Handy–Bessis bounds for the well 0.1x⁶ + 3x⁴ + 2x²

A particle on the whole line has H = ½p² + V, with V = 0.1x⁶ + 3x⁴ + 2x² and ħ = m = 1. Bound the lowest level, E₀.

Bounds, including derived ones, are rounded outwards (lower ones down, upper ones up). Widths come from the printed numbers.

The lowest state has no node, so μₜ = ∫xᵗψ dx are the moments of a positive measure. For a test function h, (H − E)h = R with
  R = −0.5h″ + (0.1x⁶ + 3x⁴ + 2x² − E)h.
At E = E₀, ∫Rψ dx = 0. Taking h = xᵗ for even t gives
  0.1μₜ₊₆ + 3μₜ₊₄ + 2μₜ₊₂ − Eμₜ − 0.5t(t − 1)μₜ₋₂ = 0
With μ₀ = 1, in terms of E, μ₂ and μ₄,
  μ₆ = 10E − 20μ₂ − 30μ₄
  μ₈ = 10 − 300E + 600μ₂ + 10Eμ₂ + 880μ₄
  μ₁₀ = −300 + 8800E − 17540μ₂ − 300Eμ₂ − 25800μ₄ + 10Eμ₄
  μ₁₂ = 8800 − 258000E + 100E² + 514200μ₂ + 8600Eμ₂ + 756550μ₄ − 600Eμ₄
  μ₁₄ = −258000 + 7566900E − 6000E² − 15080800μ₂ − 246000Eμ₂ + 100E²μ₂ − 22188900μ₄ + 26600Eμ₄

Their Hankel matrix must be positive. For instance,
  μ₂μ₆ − μ₄² = 10Eμ₂ − 20μ₂² − 30μ₂μ₄ − μ₄² ≥ 0
  μ₄μ₈ − μ₆² = −100E² + 400Eμ₂ + 10μ₄ + 300Eμ₄ − 400μ₂² − 600μ₂μ₄ + 10Eμ₂μ₄ − 20μ₄² ≥ 0
Where that fails, some h has R > 0, which the integral above forbids at E₀. At E = 1,
  h = x⁴ − 3x² + 2.96
  h″ = 12x² − 6
  R = 0.1x¹⁰ + 2.7x⁸ − 6.704x⁶ + 1.88x⁴ + 2.92x² + 0.04
R is positive, with minimum 0.040 at x = 0. As h > 0 too, the local energy E + R/h exceeds E, and E₀ > 1 (Barta).
At E = 1.4,
  h = x⁶ − 5x⁴ + 10x² − 7.2
  h″ = 30x⁴ − 60x² + 20
  R = 0.1x¹² + 2.5x¹⁰ − 12x⁸ + 17.88x⁶ − 9.6x⁴ + 1.6x² + 0.08
R is positive, with minimum 0.040 at x ≈ ±0.675. Here h changes sign at x ≈ ±1.24. Kept only where h < 0, so that hR < 0, the test function is a trial state of energy below E, so E₀ < 1.4.
The table has the best bounds found as more moments are used, each with an exactly checked h. Diagonalization guides the search for E. The interval's width is relative to the first excitation energy, E₁ − E₀ ≈ 3.07.

moments up to | largest parity block | E₀ | width | seconds
x⁶ | 2 | ≥ −0.1 | — | 0.02
x⁸ | 3 | ≥ −0.1 | — | 0.03
x¹⁰ | 3 | ≥ 1.05 | — | 0.03
x¹² | 4 | [1.05, 1.38] | 0.11 | 0.04
x¹⁴ | 4 | [1.297, 1.38] | 0.027 | 0.04
x¹⁶ | 5 | [1.309, 1.360] | 0.017 | 0.04
x²⁰ | 6 | [1.3269, 1.335] | 0.0026 | 0.04
x²⁴ | 7 | [1.32792, 1.32832] | 1.3×10⁻⁴ | 0.06
x²⁸ | 8 | [1.32807, 1.328163] | 3.0×10⁻⁵ | 0.07
x³² | 9 | [1.3281430, 1.3281463] | 1.1×10⁻⁶ | 0.08
x⁴⁰ | 11 | [1.32814480, 1.32814485] | 1.6×10⁻⁸ | 0.1

Any positive factor may multiply both the measure and the test function, which changes the recursion. With moments up to x¹², and factors scaled to the diagonalized state's size:

factor | E₀ | width
exp(−0.6x²) | [1.283, 1.42] | 0.045
exp(−1.6x²) | [1.307, 1.338] | 0.010
exp(−4x²) | [−12.1, 1.62] | 4.5
exp(−0.7x⁴) | ≤ 2.3 | —
exp(−2x⁴) | ≤ 1.72 | —
exp(−4x⁴) | ≤ 1.9 | —

With the factor exp(−1.6x²),
  R = −0.5h″ + 3.2xh′ + (0.1x⁶ + 3x⁴ − 3.12x² + 1.6 − E)h
  0.1μₜ₊₆ + 3μₜ₊₄ − 3.12μₜ₊₂ + [1.6(2t + 1) − E]μₜ − 0.5t(t − 1)μₜ₋₂ = 0
At E = 1.3,
  h = x⁶ − 7x⁴ + 9x² + 30.3
  h′ = 6x⁵ − 28x³ + 18x
  h″ = 30x⁴ − 84x² + 18
  R = 0.1x¹² + 2.3x¹⁰ − 23.22x⁸ + 71.37x⁶ − 43.88x⁴ + 7.764x² + 0.09
R is positive, with minimum 0.090 at x = 0. Also h > 0, so E₀ > 1.3.
At E = 1.343,
  h = x⁴ − 1.06x² − 4
  h′ = 4x³ − 2.12x
  h″ = 12x² − 2.12
  R = 0.1x¹⁰ + 2.894x⁸ − 6.7x⁶ + 4.3642x⁴ − 0.57642x² + 0.032
R is positive, with minimum 0.011 at x ≈ ±0.283. Here h changes sign at x ≈ ±1.61, so E₀ < 1.343.

moments up to | E₀ with this factor | width | seconds
x⁶ | ≥ 0.8 | — | 0.02
x⁸ | [1.18, 1.9] | 0.23 | 0.03
x¹⁰ | [1.18, 1.339] | 0.052 | 0.03
x¹² | [1.307, 1.338] | 0.010 | 0.03
x¹⁴ | [1.3272, 1.338] | 0.0035 | 0.03
x¹⁶ | [1.3272, 1.32863] | 4.7×10⁻⁴ | 0.04
x²⁰ | [1.328138, 1.32825] | 3.6×10⁻⁵ | 0.05
x²⁴ | [1.328138, 1.3281458] | 2.5×10⁻⁶ | 0.06
x²⁸ | [1.32814473, 1.32814504] | 1.0×10⁻⁷ | 0.06

Together, these bounds put E₀ in [1.32814480, 1.32814485].

Perturbation theory about the oscillator 5.12x², whose lowest state is exp(−1.6x²), multiplies that state by 1 + h₁ + h₂ + …, with
  h₁ = (257607x² − 236400x⁴ − 5120x⁶)/983040
  h₂ = (185461330995x² + 374789063592x⁴ − 587914195200x⁶ + 444546754560x⁸ + 19601817600x¹⁰ + 209715200x¹²)/15461882265600
Its partial sums, of the terms as rounded, compare with the best bounds on E₀ as follows.

order | energy term | sum | (sum − nearer bound)/(E₁ − E₀)
0 and 1 | ≈ 1.33795 | 1.33795 | 0.0032
2 | ≈ −0.01199 | 1.32596 | −7.1×10⁻⁴
3 | ≈ 0.00452 | 1.33048 | 7.6×10⁻⁴
4 | ≈ −0.00541 | 1.32507 | −0.0010
5 | ≈ 0.00816 | 1.33323 | 0.0017
6 | ≈ −0.01530 | 1.31793 | −0.0033

Let E* be the lowest level for odd states. With test functions x exp(−1.6x²) h,
  R = −0.5h″ + (3.2x − x⁻¹)h′ + (0.1x⁶ + 3x⁴ − 3.12x² + 4.8 − E)h
  0.1μₜ₊₆ + 3μₜ₊₄ − 3.12μₜ₊₂ + [1.6(2t + 3) − E]μₜ − 0.5t(t + 1)μₜ₋₂ = 0
  μ₆ = −48 + 10E + 31.2μ₂ − 30μ₄
  μ₈ = 1470 − 300E − 1048μ₂ + 10Eμ₂ + 931.2μ₄
  μ₁₀ = −45597.6 + 9312E + 32513.44μ₂ − 300Eμ₂ − 29048μ₄ + 10Eμ₄
At E = 4.35,
  h = x⁶ − 6x⁴ + 3.4x² + 24
  h′ = 6x⁵ − 24x³ + 6.8x
  h″ = 30x⁴ − 72x² + 6.8
  R = 0.1x¹² + 2.4x¹⁰ − 20.78x⁸ + 50.97x⁶ − 39.108x⁴ + 8.41x² + 0.6
R is positive, with minimum 0.074 at x ≈ ±0.770. Also h > 0, so E* > 4.35.
At E = 4.5,
  h = x⁴ − 0.45x² − 4
  h′ = 4x³ − 0.9x
  h″ = 12x² − 0.9
  R = 0.1x¹⁰ + 2.955x⁸ − 4.87x⁶ + 2.504x⁴ − 0.535x² + 0.15
R is positive, with minimum 0.058 at x ≈ ±0.840. Here h changes sign at x ≈ ±1.50, so E* < 4.5.
Moments up to x²⁸ put E* in [4.4024019, 4.40240301], and E* − E₀ in [3.07425705, 3.07425821].